A one-dimensional cluster ABCD with contact forces

The real line holds one particle A of mass 2, one particle B of mass 9, one particle C of mass 9 and a fixed centre D. H = Σpᵢ²/2mᵢ + Σgᵢⱼδ(xᵢ − xⱼ) over six pairs (ħ = 1), where g(AB) = −4, g(AC) = −1, g(AD) = 0, g(BC) = 0, g(BD) = −1 and g(CD) = −2. Is ABCD stable, and where is the bottom E of its spectrum?

Decimal bounds, including those on the margin of stability, are rounded outwards (lower ones down, upper ones up). Percentages come from the printed bounds.

A pair of reduced mass μ has the cusp exp(−κ|x|), with κ = −μg: κ(AB) = 4 × 18/11 = 72/11, κ(AC) = 1 × 18/11 = 18/11, κ(AD) = 0 × 2 = 0, κ(BC) = 0 × 9/2 = 0, κ(BD) = 1 × 9 = 9 and κ(CD) = 2 × 9 = 18. So AB is bound at −½ × 72/11 × 4 = −144/11, AC is bound at −½ × 18/11 × 1 = −9/11, BD is bound at −½ × 9 × 1 = −9/2 and CD is bound at −½ × 18 × 2 = −18.

Share each particle's kinetic energy equally among its attractive pairs (two for A, two for B, two for C), which then have reduced masses μ(AB) = 36/11, μ(AC) = 36/11, μ(BD) = 18 and μ(CD) = 18. That gives E ≥ −Σμg²/2 = −801/11 ≥ −72.8182.

Barta: E is at least the least Hψ/ψ of any positive ψ. The product ψ of the six cusps cancels every δ, and decays in each gap at the rate a = Σκ of the pairs spanning it. With vᵢ = −∂ᵢ ln ψ/mᵢ, the twelve orderings up to reflection have
ordering | a | v | Hψ/ψ = −Σ½mv² | probability, rounded to sum to 1
ABCD | 90/11, 117/11, 27 | −45/11, −3/11, −20/11, 0 | −7731/242 | 0.1531
ABDC | 90/11, 117/11, 216/11 | −45/11, −3/11, 0, 24/11 | −9315/242 | 0.2105
ACBD | 90/11, 270/11, 27 | −45/11, −20/11, −3/11, 0 | −7731/242 | 0.0664
ACDB | 90/11, 270/11, 171/11 | −45/11, −20/11, 0, 19/11 | −10899/242 | 0.1152
ADBC | 90/11, 387/11, 216/11 | −45/11, 0, 19/11, 24/11 | −12483/242 | 0.0637
ADCB | 90/11, 387/11, 171/11 | −45/11, 0, 24/11, 19/11 | −12483/242 | 0.0804
BACD | 171/11, 117/11, 27 | −19/11, 27/11, −20/11, 0 | −8307/242 | 0.0806
BADC | 171/11, 117/11, 216/11 | −19/11, 27/11, 0, 24/11 | −9891/242 | 0.1108
BCAD | 171/11, 387/11, 27 | −19/11, −24/11, 45/11, 0 | −12483/242 | 0.0244
BDAC | 171/11, 270/11, 216/11 | −19/11, 0, 27/11, 24/11 | −9891/242 | 0.0480
CABD | 216/11, 270/11, 27 | −24/11, −27/11, −3/11, 0 | −6723/242 | 0.0276
CBAD | 216/11, 387/11, 27 | −24/11, −19/11, 45/11, 0 | −12483/242 | 0.0193
The least value, in ADBC, ADCB, BCAD and CBAD, proves E ≥ −12483/242 ≥ −51.5827. The probabilities go as 1/Πa, and averaging with their unrounded values gives E ≤ −614439/15356 ≤ −40.0129.

The v need not be a gradient. Squaring ∂ᵢ + mᵢvᵢ proves E ≥ −max Σ½mv² whenever the separation speeds of two neighbours, before and after their exchange, add up to at least −2g: 8 for AB, 2 for AC, 0 for AD, 0 for BC, 2 for BD and 4 for CD. The centre D keeps v = 0. The optimum rounds to this, with v reversed and negated in mirror images.
ordering | v | Σ½mv²
ABCD | −4.79, −0.49, −1.92, 0 | 40.61335
ABDC | −4.48, −0.51, 0, 2.08 | 40.70965
ACBD | −4.72, −1.96, −0.53, 0 | 40.82965
ACDB | −3.76, −1.93, 0, 1.47 | 40.6237
ADBC | −3.46, 0, 1.49, 2.05 | 40.8733
ADCB | −3.35, 0, 2.07, 1.51 | 40.765
BACD | −2.23, 1.47, −1.91, 0 | 40.9554
BADC | −1.92, 2.11, 0, 2.09 | 40.69735
BCAD | −1.57, −2.03, 3.35, 0 | 40.8586
BDAC | −1.68, 0, 2.11, 2.28 | 40.5457
CABD | −2.56, −3.32, −0.32, 0 | 40.9744
CBAD | −2, −1.54, 3.46, 0 | 40.6438
In ABDC, for instance, AB has 3.97 + 4.03 = 8 with BADC, BD has 0.51 + 1.49 = 2 with ADBC and DC has 2.08 + 1.92 = 4 with ABCD. Hence E ≥ −40.9744.

For an upper bound, let the rate in a gap depend freely on the two groups that it separates: a = 8.3 for A–BCD, 15.8 for B–ACD, 19.6 for C–ABD, 28.8 for D–ABC, 12.2 for AB–CD, 25 for AC–BD and 34.7 for AD–BC.
ordering | probability | v | Σ½mv² | contacts Σga
ABCD | 0.1385 | −4.15, −13/30, −83/45, 0 | 33.38 | −33.2 − 57.6 = −90.8
ABDC | 0.2036 | −4.15, −13/30, 0, 98/45 | 39.41 | −33.2 − 12.2 − 39.2 = −84.6
ACBD | 0.0676 | −4.15, −167/90, −19/45, 0 | 33.52 | −8.3 − 28.8 = −37.1
ACDB | 0.1232 | −4.15, −167/90, 0, 79/45 | 46.59 | −8.3 − 50 − 15.8 = −74.1
ADBC | 0.0716 | −4.15, 0, 151/90, 98/45 | 51.23 | −34.7
ADCB | 0.0888 | −4.15, 0, 2.1, 79/45 | 50.94 | −69.4
BACD | 0.0728 | −79/45, 1.8, −83/45, 0 | 32.42 | −63.2 − 12.2 − 57.6 = −133
BADC | 0.1069 | −79/45, 1.8, 0, 98/45 | 38.45 | −63.2 − 39.2 = −102.4
BCAD | 0.0256 | −79/45, −2.1, 2.95, 0 | 42.42 | −34.7
BDAC | 0.0522 | −79/45, 0, 2.7, 98/45 | 42.50 | −15.8 − 19.6 = −35.4
CABD | 0.0286 | −98/45, −2.7, −19/45, 0 | 29.43 | −19.6 − 100 − 28.8 = −148.4
CBAD | 0.0206 | −98/45, −151/90, 2.95, 0 | 42.71 | −138.8
The unrounded entries give E ≤ −40.2202, and sums of 3, 8 and 24 such functions give −40.2819, −40.4136 and −40.4626 (1.2 s).

Against E ≤ −40.4626, relative gaps are 80% for shared kinetic energy, 27% for Barta and 0.65% for the unrounded v, whose bound is −40.7262 (30 ms). Uncertified, the optimum's multipliers (and the trial state) give probability 0.195 (0.199) to ABDC, 0.145 (0.135) to ACDB and 0.116 (0.125) to ABCD, the trial state's three likeliest orderings, while ⟨δ⟩ is 7.19 (7.13) for AB, 5.23 (5.00) for AC, 5.30 (5.24) for AD, 7.16 (7.10) for BC, 10.74 (10.60) for BD and 18.35 (18.34) for CD.

The same bound on the fragments gives thresholds of −342/11 for AB + CD, −45/2 for A + BCD, at least −18.9887 for B + ACD, at least −18.2770 for C + ABD, at least −15.1022 for D + ABC, −117/22 for AC + BD and 0 for AD + BC. So ABCD is stable, by at least 9.3716 and at most 9.6353, against AB + CD.